Band bottom of a tetragonal array of antidots with space group P4

A particle in the infinite continuum has H = −∇²/(4π²) + V. The cell is spanned by perpendicular vectors of lengths 1, 1 and 0.8. With centres in fractional coordinates, V = 4 in a ball of radius 0.13 centred at (0, 0, 0); V = 4 in balls of radius 0.18 centred at (1/4, 0.65, 0.65), (0.35, 1/4, 0.65), (0.65, 3/4, 0.65) and (3/4, 0.35, 0.65); and V = 0 elsewhere. Bound its least energy E₀.

Bounds are rounded outwards (lower ones down, upper ones up), and each term in a sum's upper bound is rounded up. Percentage widths come from the printed numbers.

The balls fill f = (4π/3)×0.13³/0.8 ≈ 0.011503 and 4×(4π/3)×0.18³/0.8 ≈ 0.122145 of the cell. So ⟨V⟩ ≈ 0.53459, its variance is σ² ≈ 1.8526, and 0 ≤ E₀ ≤ 0.535. Wave vectors are listed in the reciprocal basis, so exp(2πi G·r) is periodic for integers G = (h, j, l), and |G|² = h² + j² + 1.5625l². The ground state is periodic, and every wave but the constant has kinetic energy t = |G|² ≥ 1. Temple's bound is ⟨V⟩ − σ²/(1 − ⟨V⟩) ≥ −3.45, no better than min V. Capping all those t at 1 lowers H to 1 + V minus the projector on the constant. So E is a lower bound if 1 + V − E is positive, with harmonic mean at least 1. At E = 0.109 that mean is 1/(0.011503/4.891 + 0.122145/4.891 + 0.866352/0.891) ≈ 1.0003.

The Fourier coefficients are V(G) = Σ V f F S, where F = 3(sin x − x cos x)/x³ at x = 2π|G| × radius, and S is the mean of exp(−2πi G·r) over the centres. Let w sum |V(G)|² over a set of equivalent G, so that by Parseval the w total σ². Off the constant, H ≥ t, so by the Schur complement any E below 1 with Σ w/(t − E) ≤ ⟨V⟩ − E is a lower bound. Try E = 0.006, with F and w calculated from unrounded values:

G | count | t | x | F | S | w | w/(t − 0.006) ≤
(1, 0, 0) | 4 | 1 | 0.82, 1.13 | 0.935, 0.878 | 1, −0.294 | 0.0276 | 0.0278
(0, 0, 1) | 2 | 1.5625 | 1.02, 1.41 | 0.900, 0.814 | 1, −0.588 + 0.809i | 0.2810 | 0.1806
(1, 1, 0) | 4 | 2 | 1.16, 1.60 | 0.873, 0.766 | 1, 0 | 0.00645 | 0.0033
(1, 0, 1) | 8 | 2.5625 | 1.31, 1.81 | 0.839, 0.708 | 1, 0.173 − 0.238i | 0.1316 | 0.0515
(1, 1, 1) | 8 | 3.5625 | 1.54, 2.13 | 0.782, 0.613 | 1, 0 | 0.01035 | 0.0030
(2, 0, 0) | 4 | 4 | 1.63, 2.26 | 0.757, 0.573 | 1, −0.655 | 0.08826 | 0.0221
(2, 1, 0) | 4 | 5 | 1.83, 2.53 | 0.704, 0.490 | 1, 0.769 | 0.1879 | 0.0377
(1, 2, 0) | 4 | 5 | 1.83, 2.53 | 0.704, 0.490 | 1, −0.182 | 0.000496 | 0.0001

The remaining 1.119, or 60% of σ², has t ≥ 5.5625 and adds at most 0.2014. The total, 0.5275, is under ⟨V⟩ − E ≥ 0.5285, so E₀ ≥ 0.006, which is worse than 0.109.

Now keep all waves below t = Λ, and write [g] for a function's matrix in them. Schur's bound subtracts ([V²] − [V]²)/(Λ − E) from [V]. Capping the kinetic energy at Λ replaces [V] by [1/(Λ + V − E)]⁻¹ − Λ + E, since a positive g is at least [1/g]⁻¹. Either way, E is a lower bound if t plus that matrix has no eigenvalue below E.

waves | Λ | Ritz (upper) | Schur | capped | width/(⟨V⟩ − E₀) | time
1 | 1 | 0.54 | −0.62 | 0.10 | 181% | 5 ms
19 | 3.56 | 0.36 | 0.10 | 0.22 | 58% | 8 ms
47 | 6.25 | 0.310 | 0.245 | 0.263 | 19% | 15 ms
153 | 13 | 0.296 | 0.276 | 0.279 | 7.0% | 0.1 s
395 | 24.25 | 0.2933 | 0.2850 | 0.2858 | 3.1% | 0.8 s
1011 | 45 | 0.2913 | 0.2883 | 0.2884 | 1.2% | 11 s

So 0.2884 ≤ E₀ ≤ 0.2913. The table's percentages take ⟨V⟩ − E₀ as 0.24329. From 153 waves on, the width falls about as Λ^−1.4. The Ritz state has kinetic energy 0.13, and 0.66% and 3.3% of its weight in the two sets of balls, which fill 1.2% and 12%.

Second-order perturbation theory has Σw/t ≈ 0.0276 + 0.1798 + 0.0032 + 0.0514 + 0.0029 + 0.0221 + 0.0376 + 0.0001, plus at most 0.2012. Its energy, in [0.008, 0.210], is provably too low.

At other strengths:

V scaled by | ⟨V⟩ | capped, one wave | E₀ from 395 waves
−1 | −0.535 | −3.169 | [−1.306, −1.264]
0.25 | 0.134 | 0.069 | [0.1103, 0.1113]
1 | 0.535 | 0.109 | [0.2858, 0.2933]
4 | 2.138 | 0.126 | [0.473, 0.508]